H₂⁺ at a bond length of 1 in a spheroidal cavity: a two-sided bound from Temple's inequality, and the terms that raise the lower bound

An electron moves around two fixed nuclei on the z axis: A, of charge 1, at z = −0.5, and B, of charge 1, at z = 0.5. Its distances are a from A and b from B. A hard wall confines it to a + b ≤ 1.5. E is the ground-state energy. In atomic units, without the constant Coulomb energy between A and B,
  H = −∇²/2 + V, with V = −1/a − 1/b.
The task is to bound E from both sides, without a basis set. Proved bounds are rounded outwards at each step, starting from unrounded values. The window and the final percentages come from the printed energies, and a number after “at most” is rounded up.

Use the prolate spheroidal coordinates λ = a + b and μ = a − b, and let p = λ² − μ², so that 1 ≤ λ ≤ 3/2, −1 ≤ μ ≤ 1 and V = −4λ/p. The lowest state is unique and has no nodes, so it is a function of λ and μ that is even in μ. With Δ = ∇²,
  |∇λ|² = 4(λ² − 1)/p, |∇μ|² = 4(1 − μ²)/p, ∇λ·∇μ = 0, Δλ = 8λ/p, Δμ = −8μ/p.

Let E₁ be the next level among states of this form, or the start of their continuum if there is none. On these states (H − E)(H − E₁) ≥ 0, as no level lies between. For a trial state with mean ⟨H⟩ < E₁ and variance σ² = ⟨H²⟩ − ⟨H⟩², that gives
  ⟨H⟩ − σ²/(E₁ − ⟨H⟩) ≤ E ≤ ⟨H⟩ (Temple's inequality).
E₁ may be replaced by a proved lower bound that is still above ⟨H⟩, but not by a variational estimate, which is too high. So first bound E₁ from below.

Share the kinetic energy between K = −κ∇²/2 − 1/a − 1/b and L = −η²∇²/2, with κ + η² = 1.
Take K first, without the wall. In every state of this symmetry ⟨1/a⟩ = ⟨1/b⟩, so both nuclei may be put at A. Dropping the condition on parity can then only lower each level. The result is hydrogen-like, with levels −2/(κn²), and among all states with this angular momentum about the axis there is one with n = 1 below those with n = 2. So its two lowest levels are at least K₀ = −2/κ and K₁ = −1/(2κ).
Now take L. The spheroid lies inside a sphere of radius 0.75, which has lower levels. The kinetic energy's levels are η²j²/1.125, where for the two lowest of this symmetry j is the first zero of the Bessel function of order 1/2 (j² > 9.86) or 5/2 (j² > 33.21). So its two lowest levels are at least L₀ = 8.764η² and L₁ = 29.52η².
By Weyl's inequality, E₁ is at least K₁ + L₀ and at least K₀ + L₁. Scan η from 0 to 0.95 in steps of 0.05. Some of the results, including the best, are:
  η | K₁ + L₀ | K₀ + L₁
  0 | −0.5 | −2.0
  0.3 | 0.2 | 0.4
  0.6 | 2.3 | 7.5
  0.9 | 4.4 | 13.3
  0.85 | 4.5 | 14.1
The best is η = 0.85, which proves E₁ ≥ 14.1.

So use E₁ ≥ 14.1. Now take ψ = wP exp(−S), where w = 1.5 − λ vanishes on the wall. For any function g,
  H(g exp(−S)) = (Wg + ∇S·∇g − Δg/2) exp(−S), with W = V + ΔS/2 − |∇S|²/2.
The variance is the mean square of Hψ/ψ − ⟨H⟩, the deviation of the local energy. Each round shows how much of it lies in a few regions, but chooses its term by scanning a fixed list of 14 terms for P and 3 for S, with S limited to three terms in all. A constant in a denominator is tried at two values, and the better is used. Terms are ranked by the lower bound that they give. The best term, one of the next four, the one with the lowest ⟨H⟩ and a few drawn at random are shortlisted and optimized more thoroughly, and the best of them is kept. A large variational calculation, which is no part of the proof, is done first to set the regions and the constants, to measure gains and to judge when to stop.
The tables below are only computed. Those of the shortlists use unrounded values, and leave out near-ties with the best. For each state that is kept, P is optimized again after S is rounded, and ⟨H⟩ and σ² are enclosed by quadrature with rigorous error bounds.

Start with S = 0.7λ and P = 1.
Then ⟨H⟩ ≈ 9.688 and σ² ≤ 29.9. Temple's correction is at most 29.9/4.41 ≤ 6.79, which proves 2.89 ≤ E ≤ 9.69.

Round 1. Of four regions, which may overlap, those with the most variance are:
  region | probability | share of σ² | mean deviation there
  min(a, b) < 0.2 | 15% | 74% | 8
  λ < 1.02 | 10% | 31% | 0.4
  λ > 1.29 | 9% | 14% | 3.3
With all the parameters optimized again for each shortlisted term:
  term | its coefficient | ⟨H⟩ | σ² | lower bound
  1/(2 + λ) in P | −2.6 | 9.7156 | 22.1 | 4.68
  μ² in S | 0.77 | 9.1185 | 1.37 | 8.844
  μ²/λ in P | −0.45 | 9.1598 | 2.30 | 8.695
  μ² in P | −0.50 | 9.1168 | 1.46 | 8.825
  1/(2 + λ + μ) + 1/(2 + λ − μ) in P | −1.1 | 9.2646 | 4.59 | 8.315
Keep μ² in S, although μ² in P gives a lower ⟨H⟩. Rounded, S = 0.94λ + 0.77μ² and P = 1.
Then ⟨H⟩ ≈ 9.1189 and σ² ≤ 1.37. Temple's correction is at most 1.37/4.98 ≤ 0.276, which proves 8.842 ≤ E ≤ 9.119.

Round 2. Of four regions, which may overlap, those with the most variance are:
  region | probability | share of σ² | mean deviation there
  min(a, b) < 0.2 | 7% | 19% | −0.4
  λ < 1.02 | 11% | 22% | 1.3
  λ > 1.29 | 8% | 32% | 0.1
With all the parameters optimized again for each shortlisted term:
  term | its coefficient | ⟨H⟩ | σ² | lower bound
  1/λ² in P | −0.27 | 9.10400 | 0.268 | 9.0504
  λ²μ² in P | no gain (meaning under about 1% of what is left to gain)
  λ² in S | 0.57 | 9.10347 | 0.145 | 9.0744
  μ⁶ in P | −0.071 | 9.11264 | 1.14 | 8.885
  λ in P | −0.45 | 9.10377 | 0.167 | 9.0703
Keep λ² in S. Rounded, S = −0.5λ + 0.72μ² + 0.56λ² and P = 1.
Then ⟨H⟩ ≈ 9.10340 and σ² ≤ 0.146. Temple's correction is at most 0.146/4.99 ≤ 0.0293, which proves 9.0740 ≤ E ≤ 9.1034.

Round 3. Of four regions, which may overlap, those with the most variance are:
  region | probability | share of σ² | mean deviation there
  min(a, b) < 0.2 | 8% | 55% | −0.3
  λ < 1.02 | 11% | 26% | −0.11
  μ² < 0.0018 | 8% | 5% | 0.29
With all the parameters optimized again for each shortlisted term:
  term | its coefficient | ⟨H⟩ | σ² | lower bound
  λμ⁴ in P | −0.076 | 9.101296 | 0.0303 | 9.09523
  μ² in P | −0.35 | 9.100848 | 0.00306 | 9.10023
  μ⁴ in P | −0.088 | 9.100855 | 0.00391 | 9.10007
  μ⁶ in P | −0.056 | 9.100937 | 0.00996 | 9.09895
  1/λ in P | no gain
Keep μ² in P. Rounded, S = −0.46λ + 0.276μ² + 0.547λ² and P = 1 − 0.354μ².
Then ⟨H⟩ ≈ 9.1008466 and σ² ≤ 0.00308. Temple's correction is at most 0.00308/4.99 ≤ 6.18×10⁻⁴, which proves 9.100228 ≤ E ≤ 9.100847.

Round 4. Of four regions, which may overlap, those with the most variance are:
  region | probability | share of σ² | mean deviation there
  min(a, b) < 0.2 | 8% | 16% | 0.014
  λ < 1.02 | 11% | 13% | −0.050
  λ > 1.29 | 8% | 58% | −0.08
With all the parameters optimized again for each shortlisted term:
  term | its coefficient | ⟨H⟩ | σ² | lower bound
  μ⁶ in P | 0.0033 | 9.100847 | 0.00300 | 9.10025
  1/(0.5 + λ) in P | 0.040 | 9.100848 | 0.00288 | 9.10027
  μ⁴ in P | 0.050 | 9.100847 | 0.00300 | 9.10025
  1/λ² in P | 0.020 | 9.100850 | 0.00215 | 9.10042
Keep 1/λ² in P, although μ⁶ in P gives a lower ⟨H⟩. Rounded, S = −0.57λ + 0.273μ² + 0.581λ² and P = 1 − 0.363μ² + 0.02/λ².
Then ⟨H⟩ ≈ 9.1008495 and σ² ≤ 0.00216. Temple's correction is at most 0.00216/4.99 ≤ 4.33×10⁻⁴, which proves 9.100416 ≤ E ≤ 9.100850.

Round 5. Of four regions, which may overlap, those with the most variance are:
  region | probability | share of σ² | mean deviation there
  min(a, b) < 0.2 | 8% | 14% | 0.004
  λ < 1.02 | 11% | 14% | −0.050
  λ > 1.29 | 8% | 52% | −0.06
With all the parameters optimized again for each shortlisted term:
  term | its coefficient | ⟨H⟩ | σ² | lower bound
  μ²/λ in P | −0.047 | 9.1008356 | 4.67×10⁻⁴ | 9.100742
  λμ² in P | 0.020 | 9.1008397 | 0.00106 | 9.100628
  λ in P | 0.060 | 9.1008393 | 0.00101 | 9.100636
Keep μ²/λ in P. Rounded, S = −0.78λ + 0.273μ² + 0.644λ² and P = 1 − 0.336μ² + 0.075/λ² − 0.047μ²/λ.
Then ⟨H⟩ ≈ 9.10083573 and σ² ≤ 4.74×10⁻⁴. Temple's correction is at most 4.74×10⁻⁴/4.99 ≤ 9.50×10⁻⁵, which proves 9.1007407 ≤ E ≤ 9.1008358.

Round 6. Of four regions, which may overlap, those with the most variance are:
  region | probability | share of σ² | mean deviation there
  min(a, b) < 0.2 | 8% | 22% | −0.002
  λ < 1.02 | 11% | 8% | 0.003
  λ > 1.29 | 8% | 55% | −0.033
With all the parameters optimized again for each shortlisted term:
  term | its coefficient | ⟨H⟩ | σ² | lower bound
  μ⁴ in P | −0.044 | 9.1008352 | 3.96×10⁻⁴ | 9.100756
  1/λ in P | 0.74 | 9.1008348 | 2.16×10⁻⁴ | 9.100792
  λ in P | −0.052 | 9.1008350 | 3.28×10⁻⁴ | 9.100769
  μ⁶ in P | −0.056 | 9.1008355 | 4.29×10⁻⁴ | 9.100750
  1/(2 + λ + μ) + 1/(2 + λ − μ) in P | 0.52 | 9.1008349 | 3.03×10⁻⁴ | 9.100774
Keep 1/λ in P. Rounded, S = −1.2λ + 0.275μ² + 0.73λ² and P = 1 − 0.3606μ² − 0.022/λ² − 0.236μ²/λ + 0.703/λ.
Then ⟨H⟩ ≈ 9.10083488 and σ² ≤ 2.20×10⁻⁴. Temple's correction is at most 2.20×10⁻⁴/4.99 ≤ 4.41×10⁻⁵, which proves 9.1007907 ≤ E ≤ 9.1008349.

Round 7. Of four regions, which may overlap, those with the most variance are:
  region | probability | share of σ² | mean deviation there
  min(a, b) < 0.2 | 8% | 20% | 0.006
  λ < 1.02 | 11% | 15% | 0.014
  λ > 1.29 | 8% | 35% | −0.013
With all the parameters optimized again for each shortlisted term:
  term | its coefficient | ⟨H⟩ | σ² | lower bound
  μ⁶ in P | 0.0041 | 9.1008344 | 1.82×10⁻⁴ | 9.100798
  λ²μ² in P | 0.020 | 9.1008347 | 1.76×10⁻⁴ | 9.100799
  λμ² in P | −0.090 | 9.1008348 | 1.65×10⁻⁴ | 9.100802
  1/(0.5 + λ + μ) + 1/(0.5 + λ − μ) in P | 0.0057 | 9.1008346 | 1.96×10⁻⁴ | 9.100795
Keep λμ² in P, although μ⁶ in P gives a lower ⟨H⟩. Rounded, S = −1.97λ + 0.275μ² + 0.68λ² and P = 1 − 0.023μ² + 0.457/λ² + 0.848μ²/λ − 3.528/λ − 0.0895λμ².
Then ⟨H⟩ ≈ 9.10083500 and σ² ≤ 1.70×10⁻⁴. Temple's correction is at most 1.70×10⁻⁴/4.99 ≤ 3.41×10⁻⁵, which proves 9.1008009 ≤ E ≤ 9.1008351.
Only seven rounds were planned, so stop here.

The best of these bounds are 9.1008009 ≤ E ≤ 9.1008349. The window is 3.4×10⁻⁵ wide. The large variational calculation gives E ≈ 9.1008340 and E₁ ≤ 31.2 (computed). So 97% of the window lies below E, and a better bound on E₁ could cut Temple's correction by at most 78%.